A one-dimensional cluster ABC with contact forces

The real line holds one particle A of mass 2, one particle B of mass 1 and one particle C of mass 1. H = Σpᵢ²/2mᵢ + Σgᵢⱼδ(xᵢ − xⱼ) over three pairs (ħ = 1), where g(AB) = −4, g(AC) = −3 and g(BC) = 0. Is ABC stable, and where is the bottom E of its spectrum?

Decimal bounds, including those on the margin of stability, are rounded outwards (lower ones down, upper ones up). Percentages come from the printed bounds.

A pair of reduced mass μ has the cusp exp(−κ|x|), with κ = −μg: κ(AB) = 4 × 2/3 = 8/3, κ(AC) = 3 × 2/3 = 2 and κ(BC) = 0 × 1/2 = 0. So AB is bound at −½ × 8/3 × 4 = −16/3 and AC is bound at −½ × 2 × 3 = −3.

Hall–Post: the internal kinetic energy is the sum of the pairs' relative ones with weights (mᵢ + mⱼ)/4, and each weight divides that pair's energy. That gives E ≥ −(16/3)/(3/4) − 3/(3/4) = −100/9 ≥ −11.1112.

Barta: E is at least the least Hψ/ψ of any positive ψ. The product ψ of the three cusps cancels every δ, and decays in each gap at the rate a = Σκ of the pairs spanning it. With vᵢ = −∂ᵢ ln ψ/mᵢ, the three orderings up to reflection have
ordering | a | v | Hψ/ψ = −Σ½mv² | probability
ABC | 14/3, 2 | −7/3, 8/3, 2 | −49/9 − 32/9 − 2 = −11 | 2/7
ACB | 14/3, 8/3 | −7/3, 2, 8/3 | −49/9 − 2 − 32/9 = −11 | 3/14
BAC | 8/3, 2 | −8/3, 1/3, 2 | −32/9 − 1/9 − 2 = −17/3 | 1/2
The least value, in ABC and ACB, proves E ≥ −11. The probabilities go as 1/Πa, and averaging gives E ≤ −25/3 ≤ −8.3333.

The v need not be a gradient. Squaring ∂ᵢ + mᵢvᵢ proves E ≥ −max Σ½mv² whenever the separation speeds of two neighbours, before and after their exchange, add up to at least −2g: 8 for AB, 6 for AC and 0 for BC. The optimum rounds to this, with v reversed and negated in mirror images.
ordering | v | Σ½mv²
ABC | −2.06, 2.32, 1.79 | 8.53685
ACB | −2.06, 1.8, 2.33 | 8.57805
BAC | −3.25, 0.37, 2.51 | 8.5682
In BAC, for instance, BA has 3.62 + 4.38 = 8 with ABC and AC has 2.14 + 3.86 = 6 with BCA. Hence E ≥ −8.57805.

For an upper bound, let the rate in a gap depend freely on the two groups that it separates: a = 4.4 for A–BC, 2.9 for B–AC and 2.2 for C–AB.
ordering | probability, rounded to sum to 1 | v | Σ½mv² | contacts Σga
ABC | 0.3053 | −2.2, 2.2, 2.2 | 9.680 | −17.6
ACB | 0.2316 | −2.2, 1.5, 2.9 | 10.17 | −13.2
BAC | 0.4631 | −2.9, 0.35, 2.2 | 6.748 | −11.6 − 6.6 = −18.2
The unrounded entries give E ≤ −8.4236, and sums of 3, 8 and 24 such functions give −8.4455, −8.4692 and −8.4722 (0.63 s).

Against E ≤ −8.4722, relative gaps are 31% for Hall–Post, 30% for Barta and 1.0% for the unrounded v, whose bound is −8.5604 (9 ms). Uncertified, the optimum's multipliers (and the trial state) give probability 0.417 (0.449) to BAC, 0.329 (0.313) to ABC and 0.254 (0.238) to ACB, while ⟨δ⟩ is 2.71 (2.70) for AB, 2.09 (2.05) for AC and 1.18 (1.28) for BC.

Thresholds are −16/3 for C + AB, −3 for B + AC and 0 for A + BC. So ABC is stable, by at least 3.1388 and at most 3.2271, against C + AB.